Bounds along a uniform stretch of two electrons on two charges 3/2

Two electrons move in the continuum around fixed point charges: X(1) and X(2) are a distance R apart. In atomic units Ĥ = h₁ + h₂ + 1/r₁₂ + 2.25/R, with h = −∇²/2 − (3/2)/r_X(1) − (3/2)/r_X(2), and the last term of Ĥ is the Coulomb energy among the centres. The point group is D∞h, of whose rotations about the z axis only multiples of 45° are used to sort the states. Enclose the lowest singlet and triplet at R = 0.8, 1.5 and 3, and the two-electron levels between those sizes.

Bounds are rounded outwards (lower ones down, upper ones up), with a²L rounded down and the tangents' coefficients up. Gaps come from the printed numbers.

Certified lower bounds on the lowest few levels of h are:

R | 1σg | 1σu | 1πu | 2σg
0.8 | −3.0653 | −1.3245 | −1.0474 | −0.9187
1.5 | −2.3500 | −1.5348 | −0.9397 | −0.7851
3 | −1.7015 | −1.5460 | −0.7547 | −0.6696

The electrons' repulsion is positive, so filling those levels gives a lower bound, called bare. Bazley's bound restores part of the repulsion, by the Cauchy–Schwarz inequality 1/r₁₂ ≥ (Q r₁₂ Q)⁻¹ on a set Q of orbital pairs. Correlated Gaussians give the upper bound. If that lies below Bazley's bound ρ on the next level of the same symmetry (or a later one, if several are treated together), their residual, weighted by the inverse kinetic energy, gives a third lower bound (Temple and Lehmann). The lowest singlet has no node and so is totally symmetric, while for other spins the lower bounds are taken over every symmetry and Gaussians are tried in the likeliest. The leading configurations' weights are uncertified. These first tables omit the Coulomb energy among the centres, and give in brackets the gap to the upper bound as a share of the trial function's mean electron repulsion W.

R | lowest singlet found | W | bare | Bazley | ρ | best enclosure
0.8 | ¹Σg⁺ (1σg)² 96% | 1.037 | −6.1306 | −5.0437 (5.1%) | −3.532 | [−4.99074813, −4.99074575] (0.00023%)
1.5 | ¹Σg⁺ (1σg)² 95% | 0.747 | −4.7000 | −3.8990 (4.5%) | −2.76 | [−3.86539856, −3.86539521] (0.00045%)
3 | ¹Σg⁺ (1σg)² 74%, (1σu)² 24% | 0.369 | −3.4030 | −2.9510 (1.5%) | −2.439 | [−2.94552414, −2.94551900] (0.0014%)

R | lowest triplet found | W | bare | Bazley | ρ | best enclosure
0.8 | ³Σu⁺ 1σg 1σu 94%, 1σg 2σu 4% | 0.574 | −4.3898 | −3.7713 (1.2%) | −3.335 | [−3.76463547, −3.76462857] (0.0012%)
1.5 | ³Σu⁺ 1σg 1σu 98% | 0.524 | −3.8848 | −3.3449 (1.5%) | −2.651 | [−3.33687434, −3.33686681] (0.0014%)
3 | ³Σu⁺ 1σg 1σu 99% | 0.332 | −3.2475 | −2.9097 (0.78%) | −2.016 | [−2.90712767, −2.90712641] (0.00038%)

R | triplet − singlet with Bazley's bounds | with the best
0.8 | [1.21944575, 1.27907143] | [1.22611028, 1.22611956]
1.5 | [0.52049521, 0.56213319] | [0.52852087, 0.52853175]
3 | [0.03581900, 0.04387359] | [0.03839133, 0.03839773]

Scaling lengths by R turns R²Ĥ into a kinetic energy plus R times a fixed potential, so for the total energy R²E is concave. At each size a, adding the centres' unrounded energy gives totals L ≤ E ≤ U. Chords of a²L bound R²E from below, and the trial function, of kinetic energy T, gives the tangent a²T + a(U − T)R from above. U is raised by 0.0001, which covers the rounding of T for R ≥ a/2.

a | singlet [L, U] | T | a²L | tangent | halfway to the next size
0.8 | [−2.1783, −2.1781] | 3.1998 | −1.3942 | 2.0479 − 4.3023R | E(1.15) ∈ [−2.54, −2.22]
1.5 | [−2.3654, −2.3652] | 2.1729 | −5.3222 | 4.8891 − 6.8071R | E(2.25) ∈ [−2.48, −2.05]
3 | [−2.1956, −2.1954] | 2.1033 | −19.7604 | 18.9297 − 12.8961R | —

a | triplet [L, U] | T | a²L | tangent | halfway to the next size
0.8 | [−0.9522, −0.9520] | 2.9745 | −0.6095 | 1.9037 − 3.1412R | E(1.15) ∈ [−1.80, −1.31]
1.5 | [−1.8369, −1.8367] | 2.7249 | −4.1331 | 6.1311 − 6.8424R | E(2.25) ∈ [−2.33, −1.84]
3 | [−2.1572, −2.1570] | 2.3129 | −19.4148 | 20.8161 − 13.4097R | —